Masses 1, 2, 5 and 5 with charges 3, 1, 1 and 3 in a 2D trap, at coupling 0.2

In the 2D continuum (ħ = 1), with no exchange symmetry imposed,
H = p₁²/2 + p₂²/4 + p₃²/10 + p₄²/10 + 3r₁²/2 + r₂²/2 + r₃²/2 + 3r₄²/2 + 0.6/r₁₂ + 0.6/r₁₃ + 1.8/r₁₄ + 0.2/r₂₃ + 0.6/r₂₄ + 0.6/r₃₄.
Bound the lowest energy E.

Final and intermediate bounds are rounded outwards (lower ones down, upper ones up), with their coefficients rounded in the safe direction. Gaps come from the printed bounds.

1. No repulsion. Dropping the positive repulsion leaves independent oscillators, so E ≥ (√3 + √2/2 + √5/5 + √15/5) ≥ 3.660.

2. Tangents. By convexity in r², g/r ≥ 3g/(2d) − gr²/(2d³):
d = 1.4: 0.6/r₁₂ ≥ 0.6428 − 0.219r₁₂²/2
d = 1.3: 0.6/r₁₃ ≥ 0.6923 − 0.274r₁₃²/2
d = 1.3: 1.8/r₁₄ ≥ 2.0769 − 0.820r₁₄²/2
d = 1.4: 0.2/r₂₃ ≥ 0.2142 − 0.073r₂₃²/2
d = 1.3: 0.6/r₂₄ ≥ 0.6923 − 0.274r₂₄²/2
d = 1.2: 0.6/r₃₄ ≥ 0.75 − 0.348r₃₄²/2
The potential is then at least 5.0685 + Σ Kᵢⱼrᵢ·rⱼ/2, with K = [1.687, 0.219, 0.274, 0.82; 0.219, 0.434, 0.073, 0.274; 0.274, 0.073, 0.305, 0.348; 0.82, 0.274, 0.348, 1.558].

3. A sum of squares. For symmetric B and the mass matrix M, Σ ‖(∇ⱼ + (Br)ⱼ)ψ‖²/(2mⱼ) ≥ 0 says that the kinetic energy plus r·BM⁻¹Br/2 is at least Σ Bᵢᵢ/mᵢ. B = [1.27, 0.11, 0.16, 0.45; 0.11, 0.89, 0.06, 0.23; 0.16, 0.06, 1.1, 0.37; 0.45, 0.23, 0.37, 2.54] leaves
K − BM⁻¹B = [0.02243, 0.00773, −0.001, −0.00459; 0.00773, 0.01455, −0.00152, 0.00087; −0.001, −0.00152, 0.00822, −0.00026; −0.00459, 0.00087, −0.00026, 0.01135],
which is diagonally dominant, hence nonnegative. Dropping it, E ≥ 5.0685 + (1.27 + 0.89/2 + 1.1/5 + 2.54/5) ≥ 7.511.

4. A Gaussian trial state. In exp(−r·Cr/20), ⟨pᵢ²⟩ = Cᵢᵢ/10, and each Cartesian component has the covariance 5C⁻¹. A component of rᵢⱼ has the variance σ² = 5(C⁻¹ᵢᵢ + C⁻¹ⱼⱼ − 2C⁻¹ᵢⱼ), and ⟨1/rᵢⱼ⟩ = √(π/2)/σ. Take C = [12, 1, 2, 6; 1, 8, 1, 3; 2, 1, 10, 4; 6, 3, 4, 21], whose leading minors are 12, 95, 910, 14950, with C⁻¹ = [1465, −20, −135, −390; −20, 1980, −90, −260; −135, −90, 1635, −260; −390, −260, −260, 910]/14950.
Kinetic energy: 0.05(12 + 8/2 + 10/5 + 21/5) = 1.11
Trap: 5(3·1465 + 1980 + 1635 + 3·910)/14950 ≤ 3.5920
Repulsion: √(1495π)·(0.6/√3485 + 0.6/√3370 + 1.8/√3155 + 0.2/√3795 + 0.6/√3410 + 0.6/√3065) ≤ 5.2705
So E ≤ 1.11 + 3.5920 + 5.2705 ≤ 9.973.

Result: 7.511 ≤ E ≤ 9.973. The gap is 39.0% of the trial energy's rise above step 1, 6.313.

Second case. With no exchange symmetry imposed,
H = p₁²/2 + p₂²/4 + p₃²/10 + p₄²/10 + 3r₁²/2 + r₂²/2 + r₃²/2 + 3r₄²/2 + 1.5/r₁₂ + 1.5/r₁₃ + 4.5/r₁₄ + 0.5/r₂₃ + 1.5/r₂₄ + 1.5/r₃₄.

1. No repulsion. Dropping the positive repulsion leaves independent oscillators, so E ≥ (√3 + √2/2 + √5/5 + √15/5) ≥ 3.66.

2. Tangents. By convexity in r², g/r ≥ 3g/(2d) − gr²/(2d³):
d = 1.7: 1.5/r₁₂ ≥ 1.323 − 0.306r₁₂²/2
d = 1.7: 1.5/r₁₃ ≥ 1.323 − 0.306r₁₃²/2
d = 1.6: 4.5/r₁₄ ≥ 4.218 − 1.099r₁₄²/2
d = 2: 0.5/r₂₃ ≥ 0.375 − 0.063r₂₃²/2
d = 1.6: 1.5/r₂₄ ≥ 1.406 − 0.367r₂₄²/2
d = 1.6: 1.5/r₃₄ ≥ 1.406 − 0.367r₃₄²/2
The potential is then at least 10.051 + Σ Kᵢⱼrᵢ·rⱼ/2, with K = [1.289, 0.306, 0.306, 1.099; 0.306, 0.264, 0.063, 0.367; 0.306, 0.063, 0.264, 0.367; 1.099, 0.367, 0.367, 1.167].

3. A sum of squares. B = [1.07, 0.18, 0.19, 0.76; 0.18, 0.63, −0.01, 0.37; 0.19, −0.01, 0.96, 0.45; 0.76, 0.37, 0.45, 1.54] leaves
K − BM⁻¹B = [0.00516, 0.00084, −0.00128, 0.00132; 0.00084, 0.00575, 0.00057, 0.00059; −0.00128, 0.00057, 0.00303, −0.00055; 0.00132, 0.00059, −0.00055, 0.00613],
which is diagonally dominant, hence nonnegative. Dropping it, E ≥ 10.051 + (1.07 + 0.63/2 + 0.96/5 + 1.54/5) ≥ 11.93.

4. A Gaussian trial state. Take C = [10, 2, 3, 8; 2, 7, −1, 3; 3, −1, 7, 4; 8, 3, 4, 16], whose leading minors are 10, 66, 377, 3259, with C⁻¹ = [569, −76, −117, −241; −76, 560, 176, −111; −117, 176, 614, −128; −241, −111, −128, 377]/3259.
Kinetic energy: 0.05(10 + 7/2 + 7/5 + 16/5) = 0.905
Trap: 5(3·569 + 560 + 614 + 3·377)/3259 ≤ 6.156
Repulsion: √(325.9π)·(1.5/√1281 + 1.5/√1417 + 4.5/√1428 + 0.5/√822 + 1.5/√1159 + 1.5/√1247) ≤ 9.754
So E ≤ 0.905 + 6.156 + 9.754 ≤ 16.82.

Result: 11.93 ≤ E ≤ 16.82. The gap is 37.2% of the trial energy's rise above step 1, 13.16.